Three-index conditions on a few orbitals: the s-tetrazine radical anion (C₂H₂N₄⁻) with C–H at 1.3 Å, (11e, 10o)

The model geometry is planar D2h, with these bond lengths in Å: C1–N1, C1–N4, C2–N2, C2–N3 1.32; N1–N2, N3–N4 1.39; C1–H1, C2–H2 1.09. Angle: N2–N1–C1 115°. From there C1–H1 and C2–H2 are set to 1.3 Å, the pieces moving rigidly. H is the Coulomb Hamiltonian of 11 electrons in the 10 natural orbitals of a ²Au CASSCF/6-31G solution, with 16 inner orbitals (5 ag, 3 b₃g, 4 b₁u, 4 b₂u) kept full. This finite model is defined by its integrals in double precision, and its lower bounds say nothing about the continuum.

Orbitals (D2h labels; main atomic weights):
1 (b₁u): σ(C–H); H 1s 45%, C 2p 40%
2 (ag): σ(C–H); H 1s 51%, C 2p 35%
3 (b₃u): π(C–N, N–N); N 2p 63%, C 2p 37%
4 (b₁g): π(N–N); N 2p 99%
5 (b₂g): π(C–N); C 2p 60%, N 2p 40%
6 (au): π*(N–N); N 2p 98%
7 (b₃u): π*(C–N); C 2p 63%, N 2p 37%
8 (b₂g): π*(C–N, N–N); N 2p 60%, C 2p 40%
9 (b₁u): σ*(C–H); H 1s 55%, C 2p 29%
10 (ag): σ*(C–H); H 1s 49%, C 2p 28%

The determinant Φ with occupations |2222210000⟩ and unpaired spins up lies at −294.3741 hartree. E is H's lowest doublet eigenvalue, in millihartree (mEh) from there, and −E will be called the correlation energy. On which orbitals must T1 and T2′ be imposed to mend the DQG lower bound?

Energy bounds are rounded outwards (lower ones down, upper ones up). The gaps and percentages that follow come from the printed numbers.

⟨H⟩ is linear in the one- and two-electron density matrices (the moments), so its minimum under conditions that every state obeys is a lower bound, here certified in interval arithmetic. The minimizing moments are called the optimum. With annihilators a, occupations n = a†a and their total N, ⟨B†B⟩ ≥ 0 for any linear combination B of monomials aa (D), a†a† (Q) or a†a (G). For aaa (T1) or a†aa (T2), the three-electron terms cancel in ⟨B†B + BB†⟩ ≥ 0. T2′ is ⟨B†B + CC†⟩ ≥ 0, where C is of type a†aa and B adds single annihilators to it. With S_z = S = 1/2, the sum rules are ⟨X(N↑ − 6)⟩ = ⟨X(N↓ − 5)⟩ = ⟨XS₊⟩ = 0 for X = 1 or a†a.

Full CI (3,412 ²Au functions) gives a state Ψ with the leading weights |2222210000⟩ 0.863, |2222110100⟩ 0.022, |1122210011⟩ 0.015, |2212211000⟩ 0.013, |2212111100⟩ 0.011, |2221201100⟩ 0.011 and occupations 1.963, 1.962, 1.958, 1.957, 1.922, 1.005, 0.085, 0.074, 0.038, 0.036. Ψ proves E ≤ −132.656 and is numerically exact, so a lower bound's gap to that is its own slack. DQG gives E ≥ −154.3 in 1.4 s, a gap of 21.644 mEh, or 16% of the correlation energy.

Restricted to k orbitals, T1 and T2′ are matrices with one row for each operator, or C(2k,3) + 2k C(2k,2) + 2k rows. The DQG optimum, with (uncertified) occupations 1.959, 1.958, 1.950, 1.933, 1.906, 0.985, 0.140, 0.084, 0.045, 0.042, violates them by over 10⁻⁵ on 14 of the 45 pairs, 86 of the 120 triples and 201 of the 210 quadruples of orbitals. An eigenvalue is the least value of a condition's mean square over B with coefficients of norm 1. Each line below adds the conditions on one of the most violated sets to DQG, or on all sets of a size at once, as separate matrices.
orbitals | rows | lowest eigenvalue | E ≥ | DQG gap closed
{1,6} | 32 | −0.0042 | −154.3 | 0%
{1,4} | 32 | −0.0038 | −154.3 | 0%
{5,6,8} | 116 | −0.011 | −154.1 | 0.9%
{3,6,7} | 116 | −0.0098 | −154.2 | 0.5%
{4,9,10} | 116 | −0.0070 | −154.2 | 0.5%
{4,5,6,8} | 288 | −0.015 | −153.5 | 3.7%
{5,6,7,8} | 288 | −0.015 | −153.6 | 3.2%
{3,5,6,7} | 288 | −0.014 | −153.7 | 2.8%
{3,4,6,7} | 288 | −0.012 | −153.8 | 2.3%
all pairs | 1440 | – | −154.3 | 0%

Now grow the best of those quadruples, 4 [π(N–N)], 5 [π(C–N)], 6 [π*(N–N)] and 8 [π*(C–N, N–N)], by adding each time the orbital that exposes the lowest eigenvalue. The DQG optimum violates T1 on the set. Take B₁ = a₈↑a₅↓a₄↑ and B₂ = a₆↓a₆↑a₄↑ (braces are anticommutators).
rounded mean of | Ψ | DQG
{B₁†, B₁} = n₄↑n₅↓n₈↑ + (1−n₄↑)(1−n₅↓)(1−n₈↑) = 1 − n₄↑ − n₅↓ − n₈↑ + n₄↑n₅↓ + n₄↑n₈↑ + n₅↓n₈↑ | 0.026 | 0.011
{B₂†, B₂} = n₄↑n₆↑n₆↓ + (1−n₄↑)(1−n₆↑)(1−n₆↓) | 0.009 | 0.006
{B₁†, B₂} = [n₄↑ + (1−n₄↑)]a†₅↓a†₈↑a₆↓a₆↑ = a†₅↓a†₈↑a₆↓a₆↑ | −0.008 | −0.016
In the last column the cross term's size exceeds the Cauchy–Schwarz limit √(0.011×0.006) = 0.008. For B = B₁ + B₂, ⟨B†B + BB†⟩ = 0.011 + 0.006 − 2×0.016 = −0.015, against 0.019 in Ψ.
The DQG optimum violates T2′ on the set. Take B₁ = a†₅↓a₆↑a₅↑ and B₂ = a†₆↓a₈↑a₅↑.
rounded mean of | Ψ | DQG
{B₁†, B₁} = n₅↑(1−n₅↓)n₆↑ + (1−n₅↑)n₅↓(1−n₆↑) = n₅↓ − n₅↑n₅↓ + n₅↑n₆↑ − n₅↓n₆↑ | 0.023 | 0.018
{B₂†, B₂} = n₅↑(1−n₆↓)n₈↑ + (1−n₅↑)n₆↓(1−n₈↑) | 0.018 | 0.005
{B₁†, B₂} = [n₅↑ + (1−n₅↑)]a†₆↑a†₆↓a₈↑a₅↓ = a†₆↑a†₆↓a₈↑a₅↓ | −0.008 | −0.016
In the last column the cross term's size exceeds the Cauchy–Schwarz limit √(0.018×0.005) = 0.009. For B = B₁ + B₂, ⟨B†B + BB†⟩ = 0.018 + 0.005 − 2×0.016 = −0.009, against 0.025 in Ψ. With 288 rows on {4,5,6,8} (1.2 s), E ≥ −153.5: 3.7% of the DQG gap is closed.

Adding orbital 1, 2, 3, 7, 9 or 10 would expose an eigenvalue of −0.0053, −0.0025, −0.012, −0.017, −0.0050 or −0.0016, so 7 [π*(C–N)] is next. The previous optimum violates T1 on the enlarged set. Take B₁ = a₈↑a₅↑a₄↓ and B₂ = a₇↓a₆↑a₅↑.
rounded mean of | Ψ | optimum
{B₁†, B₁} = n₄↓n₅↑n₈↑ + (1−n₄↓)(1−n₅↑)(1−n₈↑) = 1 − n₄↓ − n₅↑ − n₈↑ + n₄↓n₅↑ + n₄↓n₈↑ + n₅↑n₈↑ | 0.025 | 0.014
{B₂†, B₂} = n₅↑n₆↑n₇↓ + (1−n₅↑)(1−n₆↑)(1−n₇↓) | 0.016 | 0.003
{B₁†, B₂} = −[n₅↑ + (1−n₅↑)]a†₄↓a†₈↑a₇↓a₆↑ = −a†₄↓a†₈↑a₇↓a₆↑ | −0.009 | −0.013
In the last column the cross term's size exceeds the Cauchy–Schwarz limit √(0.014×0.003) = 0.006. For B = B₁ + B₂, ⟨B†B + BB†⟩ = 0.014 + 0.003 − 2×0.013 = −0.009, against 0.023 in Ψ.
The previous optimum violates T2′ on the enlarged set. Take B₁ = a†₅↓a₅↑a₄↓ and B₂ = a†₆↓a₇↓a₅↑.
rounded mean of | Ψ | optimum
{B₁†, B₁} = n₄↓n₅↑(1−n₅↓) + (1−n₄↓)(1−n₅↑)n₅↓ = n₅↓ + n₄↓n₅↑ − n₄↓n₅↓ − n₅↑n₅↓ | 0.035 | 0.035
{B₂†, B₂} = n₅↑(1−n₆↓)n₇↓ + (1−n₅↑)n₆↓(1−n₇↓) | 0.021 | 0.001
{B₁†, B₂} = −[n₅↑ + (1−n₅↑)]a†₄↓a†₆↓a₇↓a₅↓ = −a†₄↓a†₆↓a₇↓a₅↓ | −0.015 | −0.016
In the last column the cross term's size exceeds the Cauchy–Schwarz limit √(0.035×0.001) = 0.006. For B = B₁ + 2B₂, ⟨B†B + BB†⟩ = 0.035 + 4×0.001 − 4×0.016 = −0.025, against 0.059 in Ψ. With 580 rows on {4,5,6,7,8} (1.1 s), E ≥ −151.15: 15% of the DQG gap is closed.

Adding orbital 1, 2, 3, 9 or 10 would expose an eigenvalue of −0.0039, −0.0053, −0.019, −0.0041 or −0.0045, so 3 [π(C–N, N–N)] is next. The previous optimum violates T1 on the enlarged set. Take B₁ = a₇↓a₆↓a₃↓ and B₂ = a₈↓a₇↓a₄↓.
rounded mean of | Ψ | optimum
{B₁†, B₁} = n₃↓n₆↓n₇↓ + (1−n₃↓)(1−n₆↓)(1−n₇↓) = 1 − n₃↓ − n₆↓ − n₇↓ + n₃↓n₆↓ + n₃↓n₇↓ + n₆↓n₇↓ | 0.0087 | 0.0044
{B₂†, B₂} = n₄↓n₇↓n₈↓ + (1−n₄↓)(1−n₇↓)(1−n₈↓) | 0.0032 | 0.0012
{B₁†, B₂} = −[n₇↓ + (1−n₇↓)]a†₃↓a†₆↓a₈↓a₄↓ = −a†₃↓a†₆↓a₈↓a₄↓ | 0.0029 | 0.0057
In the last column the cross term's size exceeds the Cauchy–Schwarz limit √(0.0044×0.0012) = 0.0023. For B = B₁ − B₂, ⟨B†B + BB†⟩ = 0.0044 + 0.0012 − 2×0.0057 = −0.0058, against 0.0061 in Ψ.
The previous optimum violates T2′ on the enlarged set. Take B₁ = a†₃↑a₆↓a₅↓ and B₂ = a†₅↑a₆↓a₃↓.
rounded mean of | Ψ | optimum
{B₁†, B₁} = (1−n₃↑)n₅↓n₆↓ + n₃↑(1−n₅↓)(1−n₆↓) = n₃↑ − n₃↑n₅↓ − n₃↑n₆↓ + n₅↓n₆↓ | 0.0214 | 0.0219
{B₂†, B₂} = n₃↓(1−n₅↑)n₆↓ + (1−n₃↓)n₅↑(1−n₆↓) | 0.0084 | −0.0003
{B₁†, B₂} = −[n₆↓ + (1−n₆↓)]a†₅↑a†₅↓a₃↓a₃↑ = −a†₅↑a†₅↓a₃↓a₃↑ | −0.0072 | −0.0090
The last column's −0.0003 for B₂ is already impossible, and the cross term makes it worse. For B = B₁ + 2B₂, ⟨B†B + BB†⟩ = 0.0219 − 4×0.0003 − 4×0.0090 = −0.0153, against 0.0262 in Ψ. With 1,024 rows on {3,4,5,6,7,8} (2.6 s), E ≥ −143.33: 51% of the DQG gap is closed.

Adding orbital 1, 2, 9 or 10 would expose an eigenvalue of −0.011, −0.011, −0.011 or −0.0094, so 9 [σ*(C–H)] is next. With 1,652 rows on {3,4,5,6,7,8,9} (3.1 s), E ≥ −143.12: 52% of the DQG gap is closed.

Adding orbital 1, 2 or 10 would expose an eigenvalue of −0.0077, −0.0046 or −0.012, so 10 [σ*(C–H)] is next. With 2,496 rows on {3,4,5,6,7,8,9,10} (4.7 s), E ≥ −141.52: 59% of the DQG gap is closed.

Adding orbital 1 or 2 would expose an eigenvalue of −0.012 or −0.0093, so 1 [σ(C–H)] is next. With 3,588 rows on {1,3,4,5,6,7,8,9,10} (8.0 s), E ≥ −139.78: 67% of the DQG gap is closed.

Orbital 2 [σ(C–H)] comes last. With 4,960 rows on {1,2,3,4,5,6,7,8,9,10} (16 s), E ≥ −133.240: 97% of the DQG gap is closed, and 0.584 mEh (0.44% of the correlation energy) is left.

So 6 of the 10 orbitals, with 21% of the rows, bring 52% of what all 10 gain.